When does a Dirac level dive? Critical couplings of a Coulomb field with a cubic cap in two dimensions

In the continuum in two dimensions (ħ = c = 1, unit mass), the radial Dirac equations are G′ + κG/r = (1 + E − V)F and F′ − κF/r = (1 − E + V)G. Here V = −ζf, with f = (4 − r³/64)/12 for r < 4 and 1/r beyond. For κ = −1/2, 1/2 and −3/2, bound the ζ at which the lowest level reaches the lower continuum, E = −1. Errors are relative to that ζ.

Bounds are rounded outwards (lower ones down, upper ones up). Errors come from the printed numbers.

At E = −1, eliminating F leaves the form ∫[(G′ + κG/r)²/(ζf) + (2 − ζf)G²] dr, which is positive until the level dives. Completing the square with any y(r) gives ζ ≥ inf L, where L = (2 + y′ − 2κy/r)/((1 + y²)f). Setting the form to zero for a trial G, with averages in G², gives ζ ≤ (1 + √(1 + PK))/P, with P = ⟨f⟩ and K = ⟨(G′/G + κ/r)²/f⟩. From a simple start, and with coefficients from convex optimization, each step adds the term that does best and can be rounded and proved in interval arithmetic, with near ties going to the shorter formula. A few of the others, picked by rank, are compared with it, using unrounded and uncertified optima. The tables give L at a few radii, the lower bound's error, and the time to round and prove it. Errors are measured from the middle of a validated node count's interval.

Take κ = −1/2.
1. With y = 0.2, L = (2 + 0.2/r)/(1.04f) ≥ 6.22, tightest at r ≈ 1.7.
2. Adding r/√(25 + r²) removes 68% of the error. That gain would be 99% as large with ln(1 + 0.2r) and 40% with 1/(1 + r). The constant drops out. With y = 0.6r/√(25 + r²), y′ + y/r = 0.6(50 + r²)/(25 + r²)^(3/2) and L ≥ 6.51, tightest at r ≈ 2.1.
3. Adding r/(25 + r²) removes 87% of the error. That gain would be 62% as large with r/√(4 + r²) and under 1% with √r. With y = 2.4r/√(25 + r²) − 9.37r/(25 + r²), y′ + y/r = 2.4(50 + r²)/(25 + r²)^(3/2) − 468.5/(25 + r²)² and L ≥ 6.63, tightest at r ≈ 0.27 and 2.7.
4. Adding r/√(4 + r²) removes 38% of the error. That gain would be 94% as large with r/(4 + r²) and 14% with e^(−0.2r). With y = 2.7r/√(25 + r²) − 11.66r/(25 + r²) + 0.0683r/√(4 + r²), y′ + y/r = 2.7(50 + r²)/(25 + r²)^(3/2) − 583/(25 + r²)² + 0.0683(8 + r²)/(4 + r²)^(3/2) and L ≥ 6.637, tightest at r ≈ 0.98, 2.8 and 11.
A node count gives 6.64855 < ζ < 6.64856.
step | L(0.2) | L(0.79) | L(1.6) | L(2.6) | L(4) | error | time
1 | 8.65 | 6.51 | 6.23 | 6.43 | 7.88 | 6.4% | 10 ms
2 | 6.72 | 6.66 | 6.54 | 6.55 | 7.54 | 2.1% | 40 ms
3 | 6.631 | 6.634 | 6.642 | 6.630 | 6.927 | 0.28% | 90 ms
4 | 6.645 | 6.638 | 6.642 | 6.639 | 6.850 | 0.17% | 0.2 s
G = √r e^(−0.58r) has P ≈ 0.316485 and K = ⟨0.58²/f⟩ ≈ 1.07980, so ζ ≤ 6.82 (2.6%). G = √r e^(−0.14r²) has P ≈ 0.321754 and K = ⟨(0.28r)²/f⟩ ≈ 0.928182, so ζ ≤ 6.6498 (0.019%).

Take κ = 1/2.
1. With y = −0.2, L = (2 + 0.2/r)/(1.04f) ≥ 6.22, tightest at r ≈ 1.7.
2. Adding ln(1 + 5r) removes 86% of the error. That gain would be 96% as large with r/(2 + r). With y = −1.8 + 0.692 ln(1 + 5r), y′ − y/r = 1.8/r + 0.692(5/(1 + 5r) − ln(1 + 5r)/r) and L ≥ 7.18, tightest at r ≈ 1.1 and 2.8.
3. Adding r e^(−5r) removes 49% of the error. That gain would be 85% as large with e^(−5r). With y = −1.93 + 14 ln(1 + 5r)/19 − 7.4r e^(−5r), y′ − y/r = 1.93/r + 14(5/(1 + 5r) − ln(1 + 5r)/r)/19 + 37r e^(−5r) and L ≥ 7.259, tightest at r ≈ 0.44, 1.3 and 2.9.
A node count gives 7.34045 < ζ < 7.34046.
step | L(0.4) | L(1.3) | L(2.2) | L(3.2) | L(5) | error | time
1 | 7.21 | 6.27 | 6.29 | 6.82 | 9.81 | 15% | 10 ms
2 | 8.29 | 7.21 | 7.23 | 7.22 | 8.46 | 2.2% | 60 ms
3 | 7.274 | 7.259 | 7.295 | 7.276 | 8.381 | 1.1% | 0.1 s
G = r^(3/2) e^(−0.83r) has P ≈ 0.303690 and K = ⟨(2/r − 0.83)²/f⟩ ≈ 2.11669, so ζ ≤ 7.52 (2.4%). G = r^(3/2) e^(−0.16r²) has P ≈ 0.309768 and K = ⟨(2/r − 0.32r)²/f⟩ ≈ 2.01587, so ζ ≤ 7.3428 (0.032%).

Take κ = −3/2.
1. With y = 0.3, L = (2 + 0.9/r)/(1.09f) ≥ 6.9, tightest at r ≈ 2.4.
2. Adding r/√(100 + r²) removes 68% of the error. That gain would be 99% as large with r e^(−r). The constant drops out. With y = 1.4r/√(100 + r²), y′ + 3y/r = 1.4(400 + 3r²)/(100 + r²)^(3/2) and L ≥ 7.25, tightest at r ≈ 2.6.
3. Adding r/(25 + r²) removes 76% of the error. That gain would be 88% as large with r/√(25 + r²). With y = 2.63r/√(100 + r²) − 3.7r/(25 + r²), y′ + 3y/r = 2.63(400 + 3r²)/(100 + r²)^(3/2) − 7.4(50 + r²)/(25 + r²)² and L ≥ 7.378, tightest at r ≈ 0.47 and 2.6.
A node count gives 7.41770 < ζ < 7.41771.
step | L(0.7) | L(1.5) | L(2.3) | L(3.2) | L(5) | error | time
1 | 9.06 | 7.25 | 6.91 | 7.20 | 10.00 | 7.0% | 10 ms
2 | 7.61 | 7.43 | 7.28 | 7.34 | 8.89 | 2.3% | 40 ms
3 | 7.380 | 7.386 | 7.381 | 7.407 | 8.097 | 0.54% | 0.1 s
G = r^(3/2) e^(−0.84r) has P ≈ 0.304545 and K = ⟨0.84²/f⟩ ≈ 2.36738, so ζ ≤ 7.60 (2.5%). G = r^(3/2) e^(−0.17r²) has P ≈ 0.311737 and K = ⟨(0.34r)²/f⟩ ≈ 2.32446, so ζ ≤ 7.4206 (0.039%).

The local and trial bounds alone prove that κ = −1/2 dives before κ = 1/2, and prove that κ = 1/2 dives before κ = −3/2.